Sturm sequences for a spin-1 condensate of eight atoms

Three boson modes hold 8 atoms with n₊ = n₋, and H = Un₀n₊ + δn₊ + g(a₊†a₋†a₀² + h.c.). Enclose the two lowest levels E₀ and E₁ for
  (a) U = −2, δ = 2, g = 3
  (b) U = 3, δ = 1, g = 2
  (c) U = 2, δ = 8, g = 1
  (d) U = −1, δ = 8, g = 1

Bounds are rounded outwards (lower ones down, upper ones up), and square roots are rounded up. Percentages come from the rounded numbers as printed, and are rounded up.

(a) In the states with n₊ = k, for k = 0 to 4, H is tridiagonal, and the squared element from k to k + 1 is cₖ = g²(k + 1)²(8 − 2k)(7 − 2k). The diagonal is d = (0, −10, −12, −6, 8), and c = (504, 1080, 972, 288). With √c ≤ (22.5, 32.9, 31.2, 17), Gershgorin gives E₀ ≥ −76.1. Gaussian elimination writes H − E as a sum of squares, weighted by the pivots q₀ = d₀ − E and qₖ₊₁ = dₖ₊₁ − E − cₖ/qₖ. By Sylvester's law of inertia, as many are negative as there are levels below E. They are exact fractions, shown rounded:
E | pivots (rounded) | levels below E
−59 | 59.00, 40.46, 20.31, 5.13, 10.87 | 0
−58 | 58.00, 39.31, 18.53, −0.47, 684.15 | 1
−23 | 23.00, −8.91, 132.17, 9.65, 1.14 | 1
−22 | 22.00, −10.91, 109.00, 7.08, −10.66 | 2
So −59 < E₀ < −58 and −23 < E₁ < −22. E₁ − E₀ is 36 to within 2.8%.

(b) The diagonal is d = (0, 19, 26, 21, 4), and c = (224, 480, 432, 128). With √c ≤ (15, 22, 20.8, 11.4), Gershgorin gives E₀ ≥ −18.
E | pivots (rounded) | levels below E
−14.8 | 14.80, 18.66, 15.08, 7.16, 0.92 | 0
−14.7 | 14.70, 18.46, 14.70, 6.31, −1.57 | 1
−4.2 | 4.20, −30.13, 46.13, 15.83, 0.12 | 1
−4.1 | 4.10, −31.53, 45.32, 15.57, −0.12 | 2
So −14.8 < E₀ < −14.7 and −4.2 < E₁ < −4.1. E₁ − E₀ is 10.6 to within 1.0%.

(c) The diagonal is d = (0, 20, 32, 36, 32), and c = (56, 120, 108, 32). With √c ≤ (7.5, 11, 10.4, 5.7), Gershgorin gives E₀ ≥ −7.5.
E | pivots (rounded) | levels below E
−3 | 3.00, 4.33, 7.31, 24.22, 33.68 | 0
−2.9 | 2.90, 3.59, 1.47, −34.54, 35.83 | 1
14.2 | −14.20, 9.74, 5.48, 2.11, 2.62 | 1
14.3 | −14.30, 9.62, 5.22, 1.01, −13.86 | 2
So −3 < E₀ < −2.9 and 14.2 < E₁ < 14.3. E₁ − E₀ is 17.2 to within 0.6%.

(d) The diagonal is d = (0, 2, 8, 18, 32), and c = (56, 120, 108, 32). With √c ≤ (7.5, 11, 10.4, 5.7), Gershgorin gives E₀ ≥ −16.5.
E | pivots (rounded) | levels below E
−11 | 11.00, 7.91, 3.83, 0.78, 2.17 | 0
−10.9 | 10.90, 7.76, 3.44, −2.49, 55.76 | 1
0.4 | −0.40, 141.60, 6.75, 1.61, 11.68 | 1
0.5 | −0.50, 113.50, 6.44, 0.74, −11.92 | 2
So −11 < E₀ < −10.9 and 0.4 < E₁ < 0.5. E₁ − E₀ is 11.4 to within 0.9%.